Extinction rate of a population with splitting and triplet annihilation

Each site of an infinite chain is empty (0) or holds a particle (1). Strings of adjacent sites change as follows:
1 → 0 at rate 1
010 → 101 at rate 1
111 → 000 at rate 0.25
Bound the gap α above the empty state: the supremum of the rates at which the mean particle number decays exponentially from every finite start.

Bounds are rounded outwards (lower ones down, upper ones up). The percentage width comes from the printed bounds.

Let [w] count the occurrences of a pattern w, with * for any site, and let a prime denote the expected rate of change. Empty sites can be eliminated, as in [10] = [1] − [11]. Then
[1]′ = −2[11] + 0.25[111]
[11]′ = −2[11] + 2[1*1] − 2.5[111] − [1*11] − [11*1] + 1.5[1111]
[1*1]′ = [1] − 2[11] − 4[1*1] + 2.75[111] + 2[1**1] − 2.5[1111] − [1**11] + 0.75[1*111] − [11**1] + 0.75[111*1]
[111]′ = −3.25[111] + [1*11] + [11*1] − 2.5[1111] − 2[11*11] + 1.5[11111]

Lower bounds. These equations need not close. It is enough to find a combination F, at least a multiple of the particle number, with F′ ≤ −γF in every finite configuration; then α ≥ γ.
- F = [1] has F′ = −2[11] + 0.25[111]. On the configurations 1, 11, 101, 111, 1001, 1011, 1101, 1111, −F′/F is 0, 1.00, 0, 1.25, 0, 0.67, 0.67, 1.38. In general −F′ = 1.75[11] + 0.25[011] ≥ 0, which does not show decay.
- F = 100[1] − 54[11] − 29[1*1] + 22[111] = 39[1] + 32[01] + 29[001] + 7[011] has F′ = −29[1] − 34[11] + 8[1*1] + 8.75[111] − 58[1**1] + 76[1*11] + 76[11*1] − 63.5[1111] + 29[1**11] − 21.75[1*111] + 29[11**1] − 44[11*11] − 21.75[111*1] + 33[11111]. On the configurations 1, 11, 101, 111, 1001, 1011, 1101, 1111, −F′/F is 0.29, 0.63, 0.29, 0.75, 0.58, 0.44, 0.44, 0.69. In general −F′ − 0.29F = 0.07[11] + 0.87[111] + 3[0011] + 0.41[0101] + 19.5[0111] + 29[1001] + 17.59[1100] + 29[00011] + 7.25[00111] + 29[01001] + 14[01011] + 3.5[01111] + 7.25[11100] ≥ 0, so α ≥ 0.29.

Upper bounds. Ending the process once its particles span more than 3 sites only speeds the decay. The shapes 1, 11, 101, 111 then have the generator G = [[−2,0,1,0], [2,−2,0,0], [2,0,−4,0], [0,2,1,−3.25]]. The vector f = (11, 30, 8, 34) has −Gf = (14, 38, 10, 42.5) ≤ 1.28f, so α ≤ 1.28. Widths 2, 4, 6, 9, 12 with f optimized give 2.00, 0.738, 0.497, 0.427, 0.4102 (the last in 3 s).

An F with F′ ≥ −γF likewise gives α ≤ γ. Linear programs over the patterns up to each length, verified in integers, give:
length | α ≥ | α ≤ | seconds
1 | none | 1.75 | 0.2
2 | none | 0.853 | 0.2
3 | 0.290 | 0.618 | 0.2
4 | 0.346 | 0.526 | 0.2
5 | 0.388 | 0.471 | 0.3
6 | 0.399 | 0.443 | 0.7
8 | 0.4039 | 0.419 | 15

So 0.4039 ≤ α ≤ 0.4102, a width of 1.5% of the upper bound. Of the lengths tried, 3 is the first to prove exponential extinction.